Delsarte–Yudin bounds for 129 particles on the sphere S² with the inverse-cube repulsion 1/r³

N = 129 classical particles lie on the unit sphere in ℝ³, and r is the chord between two. The energy E sums 1/r³ over all 8256 pairs, and E₀ is its minimum.

Bounds are rounded outwards (lower ones down, upper ones up). Gaps come from the printed bounds, and shares of the gap are rounded so that they add up.

With t = x·y = 1 − r²/2, a pair has f(t) = 1/(2 − 2t)^(3/2). The zonal polynomials of S² are P₁ = t, P₂ = (3t² − 1)/2, P₃ = (5t³ − 3t)/2, P₄ = (35t⁴ − 30t² + 3)/8, P₅ = (63t⁵ − 70t³ + 15t)/8, P₆ = (231t⁶ − 315t⁴ + 105t² − 5)/16, P₇ = (429t⁷ − 693t⁵ + 315t³ − 35t)/16, … By the addition theorem, each structure factor S_k = 1 + (2/129) Σ_pairs P_k(t) is a sum of squares. For h = Σ c_k P_k,
E = 8320.5 c₀ − 64.5 h(1) + Σ_pairs (f − h) + 64.5 Σ_(k≥1) c_k S_k,
so E₀ ≥ 8320.5 c₀ − 64.5 h(1) if h ≤ f and c₁, c₂, … ≥ 0.

Where should h touch f? The uniform moments are ⟨t^j⟩ = 0, 1/3, 0, 1/5, 0, 1/7, 0, 1/9, 0, … If S₁ to S_m vanished, a particle's 128 partners would have Σ t^j = 129⟨t^j⟩ − 1 = −1, 42, −1, 124/5, −1, 122/7, −1, 40/3, −1, … up to j = m. Rule m, the Gauss or Radau quadrature for these sums, puts w partners at each root t of a polynomial. As f's derivatives are nonnegative, its Hermite interpolant there is an h ≤ f. Each has c_k ≥ 0, and proves E₀ ≥ 64.5 Σ w f. The last column is the rule's own 1 + Σ w P_(m+1)(t), which no real configuration can make negative. The table skips some m, and its entries are calculated from the unrounded t and w.
m | polynomial | t (w) | f(t) | lower bound | S_(m+1)
1 | 128t + 1 | −0.008 (128) | 0.3495 | 2885 | −63
2 | (t + 1)(127t − 41) | −1 (31.99), 0.323 (96.01) | 0.1250, 0.6345 | 4186 | −69
3 | 125t² + 2t − 41 | −0.581 (63.98), 0.565 (64.02) | 0.1779, 1.231 | 5818 | −48
4 | (t + 1)(205t² − 78t − 41) | −1 (14.21), −0.296 (65.57), 0.676 (48.22) | 0.1250, 0.2397, 1.919 | 7097 | −52
7 | 3955t⁴ + 140t³ − 3330t² − 60t + 327 | −0.862 (22.23), −0.346 (41.68), 0.328 (41.69), 0.845 (22.39) | 0.1391, 0.2264, 0.6416, 5.801 | 10912 | −35
13 | degree 7 | −0.950 (8.24), −0.745 (17.8), −0.414 (24.3), −0.013 (26.6), 0.387 (24.32), 0.719 (17.91), 0.928 (8.83) | 0.1299, 0.1534, 0.2103, 0.3465, 0.7369, 2.377, 18.42 | 15565 | −24
19 | degree 10 | −0.975 (4.08), −0.872 (9.15), …, 0.619 (14.35), 0.814 (10.57), 0.943 (6.08) | 0.1274, 0.1380, …, 1.506, 4.398, 26.31 | 16775 | −6.8
20 | degree 11 | −1 (0.95), −0.947 (5.75), …, 0.626 (13.93), 0.815 (10.39), 0.944 (6.05) | 0.1250, 0.1302, …, 1.543, 4.457, 26.43 | 16786 | 4.0
At m = 21, the rule has a root outside (−1, 1). Rule 20 has S₂₂ = 25, S₂₃ = −5.1, S₂₄ = −8.1, S₂₅ = 1.1, S₂₆ = −1.1.

For an explicit h of degree 7, round the nodes to −0.9, −0.9, −0.3, −0.3, 0.3, 0.3, 0.8, 0.8 (doubled where h is tangent). Calculated unrounded and shown to 5 decimals, f's divided differences are
order 0: 0.135, 0.135, 0.23853, 0.23853, 0.60368, 0.60368, 3.95285, 3.95285
order 1: 0.10658, 0.17255, 0.27523, 0.60859, 1.2936, 6.69833, 29.64635
order 2: 0.10996, 0.17112, 0.55561, 1.14169, 10.80945, 45.89604
order 3: 0.10194, 0.3204, 0.97681, 8.78888, 70.17318
order 4: 0.18205, 0.547, 7.10188, 55.80391
order 5: 0.30412, 3.85581, 44.27457
order 6: 2.08923, 23.77574
order 7: 12.75677
h = 0.135 + 0.10658(t + 0.9) + 0.10996(t + 0.9)² + 0.10194(t + 0.9)²(t + 0.3) + 0.18205(t + 0.9)²(t + 0.3)² + 0.30412(t + 0.9)²(t + 0.3)²(t − 0.3) + 2.08923(t + 0.9)²(t + 0.3)²(t − 0.3)² + 12.75677(t + 0.9)²(t + 0.3)²(t − 0.3)²(t − 0.8)
= 0.29812 + 0.4885t + 2.00451t² + 1.7951t³ − 8.42568t⁴ − 6.26825t⁵ + 14.846t⁶ + 12.75677t⁷
= 1.40202 + 3.13143 P₁ + 3.59119 P₂ + 3.34412 P₃ + 2.70146 P₄ + 1.82081 P₅ + 1.02829 P₆ + 0.47578 P₇.
Here f − h = (t + 0.9)²(t + 0.3)²(t − 0.3)²(t − 0.8)² f⁽⁸⁾(ξ)/40320 ≥ 0, h(1) = 17.4951 and E₀ ≥ 10537.

Rule 20 violates S₂₃ ≥ 0. Linear programs go further, with h ≤ f proved in interval arithmetic.
degree | k > 20 held at S_k ≈ 0 | nearest shells t (w) with w ≥ 0.01, uncertified | lower bound | next S_k ≤ −0.002 (k ≤ 50) | seconds
23 | 23 | 0.626 (13.91), 0.815 (10.38), 0.944 (6.04) | 16786 | S₂₄ = −13 | 0.1
24 | 23, 24 | 0.627 (13.79), 0.816 (10.35), 0.944 (6.04) | 16788 | S₂₅ = −13 | 0.1
25 | 23, 24, 25 | 0.629 (13.58), 0.816 (10.3), 0.944 (6.03) | 16790 | S₂₆ = −15 | 0.1
26 | 23, 24, 25, 26 | 0.634 (13.11), 0.817 (10.21), 0.944 (6.02) | 16793 | S₂₇ = −15 | 0.09
50 | 23, 24, 25, 26, 27, 28, 29, 30, 31, 32, 33, 34, 35, 39, 40, 41, 42, 46, 47, 48, 49, 50 | 0.785 (5.78), 0.837 (5.38), 0.944 (5.88) | 16820.9 | – | 0.3

The best of 1000 numerical descents has, numerically, the point group C2, 65 kinds of site and the Delaunay coordinations 5 (×12), 6 (×117), with t from −1 to 0.953. Its verified energy gives 16820.9 ≤ E₀ ≤ 16907.0. Relative to the upper bound, the gap is 83% at degree 1, 75% at 2, 66% at 3, 58% at 4, 35% at 7, 7.9% at 13, 0.78% at 19, 0.72% at 20, 0.72% at 23, 0.70% at 24, 0.69% at 25, 0.67% at 26 and 0.51% at 50.

Of the remaining gap of 86.1, Σ (f − h) supplies 56.7% (all shares are uncertified, and from unrounded values). Here the trial's pairs are assigned to the relaxed optimum's nearest shell in t, for the first 7 of 21:
r | partners, relaxed | partners, trial | share of gap
0.334 | 5.88 | 5.91 | 47.9%
0.570 | 5.38 | 5.58 | 2.3%
0.655 | 5.78 | 5.78 | 0.4%
0.853 | 9.67 | 9.64 | 0.2%
0.949 | 5.48 | 5.92 | under 0.1%
1.080 | 3.42 | 3.52 | under 0.1%
1.128 | 9.85 | 8.95 | under 0.1%
The S_k supply 43.3%, with 25.1% from those that the next table leaves out. Forbidding P_k at degree 50 adds the last column to the relative gap. A 0 means zero within the solvers' tolerance.
k | c_k | relaxed S_k | trial S_k | share of gap | loss
1 | 8.07 | 0 | 2.2×10⁻¹⁰ | under 0.1% | 91%
2 | 11.4 | 0 | 0.00017 | 0.1% | 79%
16 | 1.18 | 0 | 0.044 | 3.9% | 2.7%
18 | 0.311 | 0 | 0.043 | 1.0% | 0.81%
19 | 0.125 | 0 | 0.21 | 2.0% | 0.27%
20 | 0 | 1.1 | 4.3 | 0% | 0
21 | 0 | 13 | 8.6 | 0% | 0
22 | 0 | 3.5 | 2.7 | 0% | 0
23 | 0.0683 | 0 | 0.57 | 3.0% | 0.096%
24 | 0.0957 | 0 | 0.65 | 4.7% | 0.12%
25 | 0.155 | 0 | 0.30 | 3.5% | 0.12%

No slack term can exceed the gap, so a ground state has every r ≥ 0.17 (by interval bounds on the last f − h; the trial's least is 0.308) and S₁ ≤ 86.1/(64.5c₁) ≤ 0.17, or |Σx| ≤ 4.7.